The saturation field of a spin-½ Heisenberg strip with three sites, two squares and four pentagons per cell

Each cell n ∈ ℤ has spins aₙ, bₙ and cₙ of length ½ (ħ = 1), and

H = H₀ − h Sᶻ_total, with H₀ = Σₙ [aₙ·cₙ + aₙ·aₙ₊₁ + aₙ·bₙ₊₁ + bₙ·bₙ₊₁ + bₙ·cₙ₊₁ + cₙ·aₙ₊₂].

Bracket h_sat, the least h at which the polarized state is a ground state.

Upper bounds are rounded up.

The polarized state has ⟨H₀⟩ = 1.5 per cell. A magnon (one spin lowered by a step) of momentum k costs an eigenvalue of h + T, where the Hermitian matrix T has

T_aa = −2.5 + cos k, T_bb = −2 + cos k, T_cc = −1.5, T_ab = 0.5 e^(ik), T_ac = 0.5 (1 + e^(−2ik)), T_bc = 0.5 e^(ik).

With u = cos k, det(h + T) = h³ + 2uh² − 6h² − 7.5uh + 11.25h + 2u⁴ − u³ − u² + 6.5u − 6.5. This is h(h − 1.5)(h − 2.5) at k = 0 and (h − 4)(h² − 4h + 2.75) at k = π. Over all k, the largest root in h occurs at k ≈ 0.940π. Below it a magnon lowers the energy, so h_sat ≥ h₁ ≈ 4.00155.

For each spin let ν = ½ − Sᶻ and β = S⁺. Then, summing the quadratic form over sites, H = const + β†(h + T)β + V, with

V = Σₙ [ν(aₙ)ν(cₙ) + ν(aₙ)ν(aₙ₊₁) + ν(aₙ)ν(bₙ₊₁) + ν(bₙ)ν(bₙ₊₁) + ν(bₙ)ν(cₙ₊₁) + ν(cₙ)ν(aₙ₊₂)].

Every part is nonnegative at h₁, so h_sat = h₁ exactly.

For comparison, H is the sum of the translates of

K = (1/2) (a₂·c₂ + a₃·c₃) + a₂·a₃ + a₂·b₃ + b₂·b₃ + b₂·c₃ + c₁·a₃ − h[(1/2) (aᶻ₂ + aᶻ₃ + bᶻ₂ + bᶻ₃) + (1/3) (cᶻ₁ + cᶻ₂ + cᶻ₃)],

whose polarized state lies below all its states with 1, 2, 3 and 4 magnons beyond h ≈ 4.16904, 3.709, 3.135 and 2.476 respectively (no larger number needs more than the highest of these), so h_sat ≤ 4.170. Adding to K the best terms that cancel between translates gives 4.00156.

With coupling g on cₙ·aₙ₊₂, the cluster a₁…c₃ confirms each h₁ as h_sat to 0.00001:

g | h₁ | reached at
−1 | 3.3733 | k = π
0.25 | 3.5767 | k = π
0.5 | 3.6883 | k ≈ 0.933π
1.5 | 4.3944 | k = π
2 | 4.8275 | k = π
3 | 5.7461 | k = π